Anticommutation bounds for Ising bonds with mixed axes in a field on a 9-site fragment of the triangular lattice

With Pauli matrices X, Y, Z on 9 sites, H is the sum of
−2XᵢXⱼ on i–j = 1–2, 2–3, 2–4, 3–4, 6–7, 6–8, 7–8, 8–9
−2ZᵢZⱼ on i–j = 3–5, 4–5, 5–6, 5–7
−Zᵢ on every site
Bound its lowest eigenvalue E₀.

Bounds, including those on the stars' eigenvalues, are rounded outwards (lower ones down, upper ones up). Percentages come from the printed bounds.

The 21 terms alone give E₀ ≥ −12×2 − 9×1 = −33. If strings P anticommute in pairs, (Σ cP)² = Σ c². Split H into such groups, and add up their minima:
  −2X₁X₂ − Z₁ ≥ −√5
  −2X₂X₃ − 2Z₃Z₅ ≥ −√8
  −2X₂X₄ − 2Z₄Z₅ ≥ −√8
  −2X₃X₄ − Z₃ ≥ −√5
  −2X₆X₇ − Z₆ ≥ −√5
  −2X₆X₈ − 2Z₅Z₆ ≥ −√8
  −2X₇X₈ − 2Z₅Z₇ ≥ −√8
  −2X₈X₉ − Z₉ ≥ −√5
  the 5 terms left, one by one, ≥ −5
So E₀ ≥ −4×√5 − 4×√8 − 5×1 ≥ −25.258.

Halving some terms between two groups does better:
  −X₁X₂ − Z₁ ≥ −√2
  −X₁X₂ − Z₂ ≥ −√2
  −2X₂X₃ − 2Z₃Z₅ ≥ −√8
  −2X₂X₄ − 2Z₄Z₅ ≥ −√8
  −X₃X₄ − Z₃ ≥ −√2
  −X₃X₄ − Z₄ ≥ −√2
  −X₆X₇ − Z₆ ≥ −√2
  −X₆X₇ − Z₇ ≥ −√2
  −2X₆X₈ − 2Z₅Z₆ ≥ −√8
  −2X₇X₈ − 2Z₅Z₇ ≥ −√8
  −X₈X₉ − Z₈ ≥ −√2
  −X₈X₉ − Z₉ ≥ −√2
  −Z₅ ≥ −1
So E₀ ≥ −8×√2 − 4×√8 − 1 ≥ −23.628.

Or split H into stars, each with the field on a site and half of each of its bonds. Their lowest eigenvalues are at least −1.415 for {1,9}, −3.163 for {2,8}, −2.829 for {3,4,6,7} and −5 for {5}, so E₀ ≥ −25.472.

From above, take a stabilizer state with Z₃ = Z₄ = Z₅ = Z₆ = Z₇ = Z₈ = Z₉ = X₁X₂ = +1. Then Z₃Z₅ = Z₃·Z₅ = +1, Z₄Z₅ = Z₄·Z₅ = +1, Z₅Z₆ = Z₅·Z₆ = +1 and Z₅Z₇ = Z₅·Z₇ = +1. The other 9 terms average 0, as each anticommutes with one of these (X₂X₃ with Z₃, X₂X₄ with Z₄, X₃X₄ with Z₃, X₆X₇ with Z₆, X₆X₈ with Z₆, X₇X₈ with Z₇, X₈X₉ with Z₈, Z₁ with X₁X₂, …). So E₀ ≤ −5×2 − 7×1 = −17.

Diagonalization certifies −22.45378 ≤ E₀ ≤ −22.45377. Relative to that upper bound, the groups are 5.2% off, the stars 13% and the stabilizer state 24%. A moment bound minimizes ⟨H⟩ requiring only ⟨O†O⟩ ≥ 0, for O in the span of 1 and:
  the 27 single Paulis (25 moments after symmetry): E₀ ≥ −25.908, 15% off
  the 21 terms, knowing only which anticommute (Lovász): E₀ ≥ −23.628, 5.2% off
  the terms, with their true products (56 moments): E₀ ≥ −22.993, 2.4% off
  + all strings on a site or bond (180 moments, 0.1 s): E₀ ≥ −22.45378, <0.001% off
  + products of touching terms (214 moments, 0.2 s): E₀ ≥ −22.45378, <0.001% off
  + products of any two terms (635 moments, 2 s): E₀ ≥ −22.45378, <0.001% off

Uncertified means of each type of term:
term | Lovász | last relaxation | a ground state
XX | 0.707 | 0.673 | 0.673
ZZ | 0.707 | 0.715 | 0.715
Z | 0.740 | 0.663 | 0.663